An acceptor in a spherical valence band without spin–orbit coupling under uniaxial strain

The Luttinger parameters are γ₁ = 1 and γ₂ = γ₃ = 0.1. With spin-1 matrices J, in effective atomic units, H = 0.7p² − 0.3(p·J)² + 0.05J_z² − 1/r. Enclose E, the lowest level with F_z = L_z + J_z = 1 and odd parity, in the 3D continuum.

Bounds are rounded outwards (lower ones down, upper ones up). Gaps and percentages come from the printed numbers.

The bands' inverse masses are 0.8 and 1.4. At p = 0 the states J_z = 1, 0, −1 have energies 0.05, 0 and 0.05, so the lowest edge is E₀ = 0. The kinetic energy is ½p·Gp for a 9×9 matrix G, whose symmetric choice has eigenvalues 0.5 (×3), 1.1 (×5) and 2. The momenta commute, so 0.3iε_abc J_c can be added to G_ab for free, which makes them 0.8 (×8) and 2.6.

The kinetic energy is at least 0.4p², and the sector's lowest Coulomb level has n = 2, so E ≥ −1/(2·0.8·2²) ≥ −0.1563. From above, the trial function r e^(−λr) with nℓ, m, spin = 2p, 1, 0 has ⟨H⟩ = 0.46λ² − 0.5λ, and λ = 0.54 gives E ≤ −0.1358.

To prove E ≥ ε, show that H − ε has no negative eigenvalue. For a share t of the kinetic energy, write H − ε = [t(p² + λ²)/2 − 1/r] + W. The bracket is diagonal in the Sturmians, which are Coulomb functions with the common exponent λ and ⟨1/r⟩ = 1. Its entries are tλn − 1, with n = radial nodes + ℓ + 1, so only the first few are negative. W is a sum of squares ‖Xψ‖². Projecting each Xψ on a few Sturmians can only lower it, and leaves a finite matrix (Bazley–Fox).

Take t = 0.79, λ = 0.64 and ε = −0.1618, so that W = ½p·(G − 0.79)p + diag(0.050008, 0.000008, 0.050008). Drop the last term, which is positive. Let c₁ to c₉ be ψ's coefficients on (nℓ, m, spin) = (2p, 1, 0), (2p, 0, 1), (3p, 1, 0), (3p, 0, 1), (4p, 1, 0), (4p, 0, 1), (4f, 2, −1), (4f, 1, 0), (4f, 0, 1). The bracket is nonnegative on all others, and on these it gives
  0.0112c₁² + 0.0112c₂² + 0.5168c₃² + 0.5168c₄² + 1.0224c₅² + 1.0224c₆² + 1.0224c₇² + 1.0224c₈² + 1.0224c₉².
Projected on n ≤ 3, the term in p·(G − t)p adds
  0.06969(c₁ + (45/49)c₂ + 0.01531c₃ − 0.3065c₅ − (9√10/98)c₆ + (45√3/49)c₇ − (18√15/49)c₈ + (27√10/98)c₉)²
  + 0.01091(c₂ − 0.08976c₃ + 0.09774c₄ − 0.05677c₅ − 0.2544c₆ + (45√3/94)c₇ − (9√15/47)c₈ + 0.4542c₉)²
  + 0.003096(c₃ + (3/97)c₄ + (√10/5)c₅ + 0.01956c₆ − (16√3/97)c₇ + 0.2555c₈ − 0.1565c₉)²
  + 0.003093(c₄ + (√10/5)c₆ − (4√3/25)c₇ + (8√15/125)c₈ − (6√10/125)c₉)²
  + 0.001600(c₅)²
  + 0.001600(c₆)²
  + 0.01248(c₇ − (16√5/65)c₈ + (4√30/65)c₉)²
  + 0.007163(c₈ − (8√6/97)c₉)²
  + 0.005394(c₉)².
The sum has the diagonal 0.0809, 0.0809, 0.520, 0.520, 1.03, 1.03, 1.22, 1.18, 1.08. Eliminating c₉ down to c₁ gives the pivots 1.08, 1.17, 1.19, 1.03, 1.03, 0.520, 0.520, 0.062, 0.029. With no negative pivots, E ≥ −0.1618.

Now every square is projected on n ≤ N + 1 and ℓ ≤ max ℓ + 1. The upper bound is Rayleigh–Ritz's on n ≤ N, with its own λ, and both are checked in interval arithmetic.
N | max ℓ | functions | λ | t | lower | upper | gap/binding | seconds, given λ
2 | 1 | 2 | 0.6 | 0.798 | −0.14661 | −0.1424 | 0.029 | 0.09
3 | 2 | 4 | 0.6 | 0.798 | −0.14595 | −0.1435 | 0.017 | 0.09
4 | 3 | 9 | 0.6 | 0.798 | −0.145797 | −0.14554 | 0.0018 | 0.1
6 | 5 | 22 | 0.6 | 0.798 | −0.145740 | −0.1457190 | 1.4e-4 | 0.1
8 | 6 | 38 | 0.6 | 0.798 | −0.1457286 | −0.1457223 | 4.3e-5 | 0.1
11 | 7 | 74 | 0.6 | 0.798 | −0.1457248 | −0.14572321 | 1.1e-5 | 0.1
15 | 8 | 118 | 0.6 | 0.798 | −0.14572368 | −0.145723303 | 2.6e-6 | 0.2
21 | 9 | 220 | 0.6 | 0.798 | −0.145723392 | −0.145723311 | 5.6e-7 | 0.3
The binding energy obeys 0.145723311 ≤ −E ≤ 0.145723392, and relative gaps use its lower end. The earlier lower bounds fall short of the best upper one by 7.3% (heaviest mass) and 11% (the worked projection).

Keeping only the lowest angular momenta, at N = 11 and the same λ, with t searched afresh:
max ℓ | its weight in ψ at N = 21 (uncertified) | lower | upper
1 | 0.9904 | −0.14610 | −0.1435
3 | 0.0095 | −0.1457249 | −0.1457221
5 | 3.9e-6 | −0.1457248 | −0.14572321

The best Ritz function's moments (uncertified), with the first trial's in brackets, are ⟨1/r⟩ ≈ 0.299 (0.270), ⟨r⟩ ≈ 4.21 (4.63), ⟨p²⟩ ≈ 0.362 (0.292), ⟨J_z⟩ ≈ 0.0645 (0) and ⟨J_z²⟩ ≈ 0.0717 (0).

Other levels, bounded the same way:
sector | level | lower | upper | level − E ≥ | ≤
F_z = 1, even | 1 | −0.48266 | −0.48263 | −0.33694 | −0.33690
F_z = 0, even | 1 | −0.53155 | −0.53152 | −0.38583 | −0.38579
F_z = 0, odd | 1 | −0.12077 | −0.12076 | 0.02495 | 0.02497

The sector's lowest level of H + gJ_z² is concave in g, and its slope is the mean ⟨J_z²⟩. So the chords between lower bounds at ±g and E ≤ −0.145723311 enclose that mean.
g | lower at g | lower at −g | mean ≥ | ≤
0.01 | −0.145094522 | −0.146558084 | 0.062 | 0.084
0.002 | −0.145584008 | −0.145870866 | 0.0696 | 0.0738
0.0002 | −0.145709122 | −0.145737765 | 0.0709 | 0.0723